Ground-state bootstrap of a soft mode with two components

On the whole of ℝ², with ħ = 1, H = ½(p_x² + p_y²) + V and
  V = −0.5(x² + y²) + 0.5(x² + y²)² + 0.5x²y² + x − 0.5xy.
Bound the ground energy E₀ on both sides.

Bounds, including derived ones, are rounded outwards (lower ones down, upper ones up). Widths and growth factors come from the printed numbers, and keep two significant digits.

Expanded, V = 0.5x⁴ + 1.5x²y² + 0.5y⁴ − 0.5x² − 0.5xy − 0.5y² + x. The partial derivatives of V are
  V_x = 2x³ + 3xy² − x − 0.5y + 1
  V_y = 3x²y + 2y³ − 0.5x − y
Stationarity, ⟨[H, O]⟩ = 0, gives
  O = xp_x: ⟨p_x²⟩ = 2⟨x⁴⟩ + 3⟨x²y²⟩ − ⟨x²⟩ − 0.5⟨xy⟩ + ⟨x⟩
  O = yp_y: ⟨p_y²⟩ = 3⟨x²y²⟩ + 2⟨y⁴⟩ − 0.5⟨xy⟩ − ⟨y²⟩
  O = p_x: 2⟨x³⟩ + 3⟨xy²⟩ − ⟨x⟩ − 0.5⟨y⟩ + 1 = 0
  O = p_y: 3⟨x²y⟩ + 2⟨y³⟩ − 0.5⟨x⟩ − ⟨y⟩ = 0
So E₀ = ⟨ε⟩, with ε = 1.5x⁴ + 4.5x²y² + 1.5y⁴ − x² − xy − y² + 1.5x.

Every state has ⟨O†O⟩ ≥ 0, and the ground state also has ⟨O†[H, O]⟩ ≥ 0, as O cannot lower its energy. For O = ∂_x + W, with a polynomial W, these are ⟨P⟩ ≥ 0 and ⟨N⟩ ≥ 0, where
  P = xV_x + W² − W_x, N = ½V_xx − 2WV_x + 0.5|∇W|², and likewise in the other variables.

From below:
  O = ∂_x + 0.8 + 0.8x − 0.2y − 0.5x² − 0.5y²: P₁ = 2.25x⁴ + 3.5x²y² + 0.25y⁴ − 0.8x³ + 0.2x²y − 0.8xy² + 0.2y³ − 1.16x² − 0.82xy − 0.76y² + 3.28x − 0.32y − 0.16
  O = ∂_y + 0.1 − 0.2x + 0.9y − 0.1x² − 0.3xy − 0.1y²: P₂ = 0.01x⁴ + 0.06x³y + 3.11x²y² + 0.06xy³ + 2.01y⁴ + 0.04x³ − 0.06x²y − 0.5xy² − 0.18y³ + 0.02x² − 0.92xy − 0.21y² + 0.26x + 0.38y − 0.89
  ε − 0.5P₁ − 0.5P₂ = 0.37x⁴ − 0.03x³y + 1.195x²y² − 0.03xy³ + 0.37y⁴ + 0.38x³ − 0.07x²y + 0.65xy² − 0.01y³ − 0.43x² − 0.13xy − 0.515y² − 0.27x − 0.03y + 0.525
This equals 0.3 + vᵀGv, where the positive pivots of G's Gaussian elimination show that it is a sum of squares:
  v = (y², xy, x², y, x, 1), G = [0.37, −0.015, 0.359, −0.005, 0.188, −0.278; −0.015, 0.477, −0.015, 0.137, −0.0299, −0.053; 0.359, −0.015, 0.37, −0.0051, 0.19, −0.272; −0.005, 0.137, −0.0051, 0.041, −0.012, −0.015; 0.188, −0.0299, 0.19, −0.012, 0.114, −0.135; −0.278, −0.053, −0.272, −0.015, −0.135, 0.225], pivots ≈ 0.37, 0.48, 0.022, 0.0017, 0.0093, 0.0058
Hence E₀ ≥ 0.3.

From above:
  O = ∂_x + 2.1x: N₃ = −8.4x⁴ − 12.6x²y² + 7.2x² + 2.1xy + 1.5y² − 4.2x + 1.705
  O = ∂_y + 2y: N₄ = −12x²y² − 8y⁴ + 1.5x² + 2xy + 7y² + 1.5
  −ε − 0.26N₃ − 0.25N₄ + 0.38V_x + 0.08V_y = 0.684x⁴ + 1.776x²y² + 0.5y⁴ + 0.76x³ + 0.24x²y + 1.14xy² + 0.16y³ − 1.247x² − 0.046xy − 1.14y² − 0.828x − 0.27y − 0.4383
This equals −1.26 + vᵀGv:
  v = (y², xy, x², y, x, 1), G = [0.5, 0, 0.58, 0.08, 0.327, −0.626; 0, 0.616, 0, 0.243, 0.025, −0.085; 0.58, 0, 0.684, 0.095, 0.38, −0.733; 0.08, 0.243, 0.095, 0.112, 0.062, −0.135; 0.327, 0.025, 0.38, 0.062, 0.219, −0.414; −0.626, −0.085, −0.733, −0.135, −0.414, 0.8217], pivots ≈ 0.50, 0.62, 0.011, 0.0029, 0.0041, 0.022
Hence E₀ ≤ 1.26.

Give weight 1 to x and y and weight 2 to each momentum. Both conditions, for all O up to a total weight, and stationarity, for products of two such O, form a semidefinite program in the moments. Its least and greatest ⟨H⟩ bound E₀, and its duals are checked exactly. The width between the bounds is relative to the zero-point energy, E₀ − min V ≈ 1.67.

constraints | free moments | lower | upper | width | seconds
⟨V⟩ with position moments only | 14 | −1.0611 | none | — | 0.01
weight 2, without ⟨O†[H, O]⟩ ≥ 0 | 11 | 0.33 | none | — | 0.01
weight 2 (8 operators) | 17 | 0.33 | 1.19 | 0.51 | 0.02
weight 3 (16 operators) | 35 | 0.5987 | 0.652 | 0.032 | 0.06
weight 4 (30 operators) | 52 | 0.608035 | 0.6095 | 8.8×10⁻⁴ | 0.3
weight 5 (50 operators) | 85 | 0.60810042 | 0.6081031 | 1.6×10⁻⁶ | 2
weight 6 (80 operators) | 115 | 0.60810063 | 0.60810066 | 1.8×10⁻⁸ | 10

Trial states give E₀ ≤ 0.636 (Hartree product) and E₀ ≤ 0.60810064 (44 oscillator states a variable). The bootstrap's upper bound passes the first at weight 4.

With constraints left out at weight 4, each bound's distance from the opposite end of the best interval, [0.60810063, 0.60810064], grows by the factor in brackets:

restriction | lower | upper
no O above weight 2 mixes variables | 0.592 (×250) | 0.672 (×46)
⟨O†O⟩ only without momenta | 0.41 (×3000) | 0.703 (×68)
⟨O†[H, O]⟩ ≥ 0 only to weight 3, stationarity kept | 0.6036 (×69) | 0.648 (×29)
⟨O†O⟩ only to weight 3 | 0.6051 (×46) | 0.626 (×13)
no O of weight 4 acts on y | 0.6049 (×49) | 0.639 (×22)

The same constraints bound other means. The further columns are uncertified.

mean of | certified at weight 4 | a loose optimum at weight 2, without ⟨O†[H, O]⟩ ≥ 0 | Hartree product state
x | [−0.5000, −0.4979] | −0.30 | −0.49
y | [−0.0923, −0.0906] | −0.0026 | −0.10
x² | [0.5604, 0.5617] | 0.53 | 0.55
y² | [0.3452, 0.3466] | 0.49 | 0.33
xy | [0.06506, 0.06597] | 0.079 | 0.051
x⁴ | [0.7260, 0.7282] | 0.65 | 0.69
p_x² | [0.8553, 0.8579] | 0.59 | 0.86

The covariance of x and y is in [0.0189, 0.0209], so they are correlated. The variance of x is at least 0.31, so the dipole sum rule makes its polarizability at least 4 × 0.31² ≥ 0.384. The harmonic approximation min V + ½Σω, with min V ≈ −1.061 and ω ≈ 1.41, 2.31, gives 0.799, which is provably too high.